Order of two Bloch levels at R in a simple cubic lattice with space group Pm3̄

A particle in the infinite continuum has H = −∇² + V, with

V = −0.3 C₁ − 0.3 C₂
C₁ = cos(x + y) + cos(x − y) + cyclic
C₂ = cos(2x + y) + cos(2x − y) + cyclic

Lengths are in units of a/2π and energies of (2πħ/a)²/2m, for a cube of side a. Reciprocal vectors G = (h, j, l) have integer entries, and |G|² = h² + j² + l².

At Bloch vector k = (1/2, 1/2, 1/2), sector A is odd under (x, y, z) → (−x, y, z) and (−y, −z, −x). Sector B is even under (x, −y, z) and (−x, y, −z), and odd under (−x, y, z). Bound their lowest levels, E_A and E_B, and Δ = E_B − E_A. “+ cyclic” adds the two images, under x → y → z → x, of all the terms before it in its sum.

Bounds are rounded outwards (lower ones down, upper ones up), and each term in a sum's upper bound is rounded up. Percentages and bounds on Δ come from the printed numbers.

Term by term, V ≥ v = −(0.3×6 + 0.3×6) = −3.6.

Sector A has symmetrized waves of kinetic energy 0.75, 2.75, 4.75, …, of which five are needed.

function | kinetic energy t | mean square
f₁ = sin(x/2) sin(y/2) sin(z/2) | 0.75 | 1/8
f₂ = sin(3x/2) sin(y/2) sin(z/2) + cyclic | 2.75 | 3/8
f₃ = sin(3x/2) sin(3y/2) sin(z/2) + cyclic | 4.75 | 3/8
f₄ = sin(5x/2) sin(y/2) sin(z/2) + cyclic | 6.75 | 3/8
f₅ = sin(5x/2) sin(3y/2) sin(z/2) + cyclic | 8.75 | 3/8

C₁f₁ = (3/2) f₁ − f₂ + (1/2) f₃
C₂f₁ = (1/2) f₂ − (1/2) f₃ − (1/2) f₄ + (1/2) f₅
Vf₁ = −0.45 f₁ + 0.15 f₂ + 0.15 f₄ − 0.15 f₅

So f₁ has energy θ = 0.75 − 0.45 = 0.3, and squared couplings (after normalization) w₂ = 0.15²×3 = 0.0675, w₄ = 0.15²×3 = 0.0675 and w₅ = 0.15²×3 = 0.0675. W = V − v is nonnegative with mean 3.15 in f₁, so Cauchy–Schwarz gives W ≥ |Wf₁⟩⟨Wf₁|/⟨f₁, Wf₁⟩ (Aronszajn). This rank-one term lifts the lowest level of −∇² + v from −2.85 to at least E, for any E between that and the next level, −0.85, at which Σ w/(t + v − E) ≤ 3.15²/(E + 2.85) − 3.15. At E = −0.89 the left side is 0.0675/0.04 + 0.0675/4.04 + 0.0675/6.04 ≤ 1.688 + 0.017 + 0.012 = 1.717 and the right is at least 1.912, so E_A ≥ −0.89. V averages −0.15 in f₂, so f₁ + u f₂ has energy (0.3 + 0.9 u + 7.8 u²)/(1 + 3 u²), and u = −0.064 gives E_A ≤ 0.28.

Sector B starts at t = 0.75, 2.75, 2.75, …, of which 13 are needed.

function | t | mean square
g₁ = sin(x/2) cos(y/2) sin(z/2) | 0.75 | 1/8
g₂ = sin(3x/2) cos(y/2) sin(z/2) | 2.75 | 1/8
g₃ = sin(x/2) cos(3y/2) sin(z/2) | 2.75 | 1/8
g₄ = sin(x/2) cos(y/2) sin(3z/2) | 2.75 | 1/8
g₅ = sin(3x/2) cos(3y/2) sin(z/2) | 4.75 | 1/8
g₆ = sin(3x/2) cos(y/2) sin(3z/2) | 4.75 | 1/8
g₇ = sin(x/2) cos(3y/2) sin(3z/2) | 4.75 | 1/8
g₈ = sin(5x/2) cos(y/2) sin(z/2) | 6.75 | 1/8
g₉ = sin(x/2) cos(5y/2) sin(z/2) | 6.75 | 1/8
g₁₀ = sin(x/2) cos(y/2) sin(5z/2) | 6.75 | 1/8
g₁₁ = sin(5x/2) cos(3y/2) sin(z/2) | 8.75 | 1/8
g₁₂ = sin(3x/2) cos(y/2) sin(5z/2) | 8.75 | 1/8
g₁₃ = sin(x/2) cos(5y/2) sin(3z/2) | 8.75 | 1/8

C₁g₁ = −(1/2) g₁ − g₃ + (1/2) g₅ + (1/2) g₆ + (1/2) g₇
C₂g₁ = −(1/2) g₂ − (1/2) g₃ + (1/2) g₄ − (1/2) g₅ − (1/2) g₆ + (1/2) g₇ + (1/2) g₈ − (1/2) g₉ − (1/2) g₁₀ + (1/2) g₁₁ + (1/2) g₁₂ + (1/2) g₁₃
Vg₁ = 0.15 g₁ + 0.15 g₂ + 0.45 g₃ − 0.15 g₄ − 0.3 g₇ − 0.15 g₈ + 0.15 g₉ + 0.15 g₁₀ − 0.15 g₁₁ − 0.15 g₁₂ − 0.15 g₁₃

Here θ = 0.75 + 0.15 = 0.9, and w₂ = 0.15² = 0.0225, w₃ = 0.45² = 0.2025, w₄ = 0.15² = 0.0225, w₇ = 0.3² = 0.09, w₈ = 0.15² = 0.0225, w₉ = 0.15² = 0.0225, w₁₀ = 0.15² = 0.0225, w₁₁ = 0.15² = 0.0225, w₁₂ = 0.15² = 0.0225 and w₁₃ = 0.15² = 0.0225. Now W has mean 3.75, and E = −0.93 lies between −2.85 and −0.85. The sum is 0.2475/0.08 + 0.09/2.08 + 0.0675/4.08 + 0.0675/6.08 ≤ 3.094 + 0.044 + 0.017 + 0.012 = 3.167, against 3.75²/1.92 − 3.75 ≥ 3.574, so E_B ≥ −0.93. V averages −0.15 in g₃, so g₁ + u g₃ has energy (0.9 + 0.9 u + 2.6 u²)/(1 + u²), and u = −0.25 gives E_B ≤ 0.79.

So far −1.21 ≤ Δ ≤ 1.68, which leaves the order open. Now let P project on a sector's n functions of least kinetic energy, listed above or not. Ritz's upper bound ignores the rest. Schur's lower bound keeps the couplings to them, but lowers V to −3.6 among them. Aronszajn's lowers W = V + 3.6 ≥ 0 to WP(PWP)⁻¹PW, and also bounds the second level, which Temple's inequality needs.

sector | n | Ritz (upper) | Schur | Aronszajn | Temple | (upper − best lower)/splitting | time
A | 1 | 0.30 | −0.91 | −0.89 | −9.83 | 244% | 4 ms
A | 3 | 0.271 | 0.238 | 0.239 | 0.219 | 6.6% | 4 ms
A | 7 | 0.25513 | 0.25489 | 0.25489 | 0.25413 | 0.049% | 6 ms
A | 17 | 0.254964 | 0.254953 | 0.254953 | 0.254884 | 0.0023% | 5 ms
A | 40 | 0.25495503 | 0.25495501 | 0.25495501 | 0.25495494 | 4.1×10⁻⁶% | 8 ms
B | 1 | 0.90 | −0.99 | −0.93 | no bound | 376% | 3 ms
B | 4 | 0.78 | 0.59 | 0.59 | 0.21 | 39% | 4 ms
B | 11 | 0.749 | 0.736 | 0.736 | 0.714 | 2.7% | 5 ms
B | 26 | 0.74195 | 0.74169 | 0.74169 | 0.74033 | 0.053% | 6 ms
B | 60 | 0.7417609 | 0.7417597 | 0.7417597 | 0.7417460 | 0.00025% | 12 ms

Hence 0.48680467 ≤ Δ ≤ 0.48680589, and A is lower. Among all the levels at this k (uncertified), E_A is band 2 and E_B is shared by bands 3 to 5.

First-order perturbation theory gives Δ = 0.6. Second order gives 0.3 − 0.0675/2 − 0.0675/6 − 0.0675/8 ≈ 0.2466 for A, which is provably too low, by about 1.7% of |Δ|. For B it gives 0.9 − 0.2475/2 − 0.09/4 − 0.0675/6 − 0.0675/8 ≈ 0.7341, which is provably too low, by about 1.6% of |Δ|.

Against E_B ≈ 0.74176, at n = 11 the Ritz value, 0.74866, is 0.00690 too high and the Schur bound, 0.73649, is 0.00527 too low. The omitted part of the state has mean kinetic energy 9.0 and mean potential −0.1 (uncertified), where the bound assumes −3.6. Giving every omitted function the least of their kinetic energies, 8.75, makes the Schur bound 0.73573, which multiplies its error by 1.1.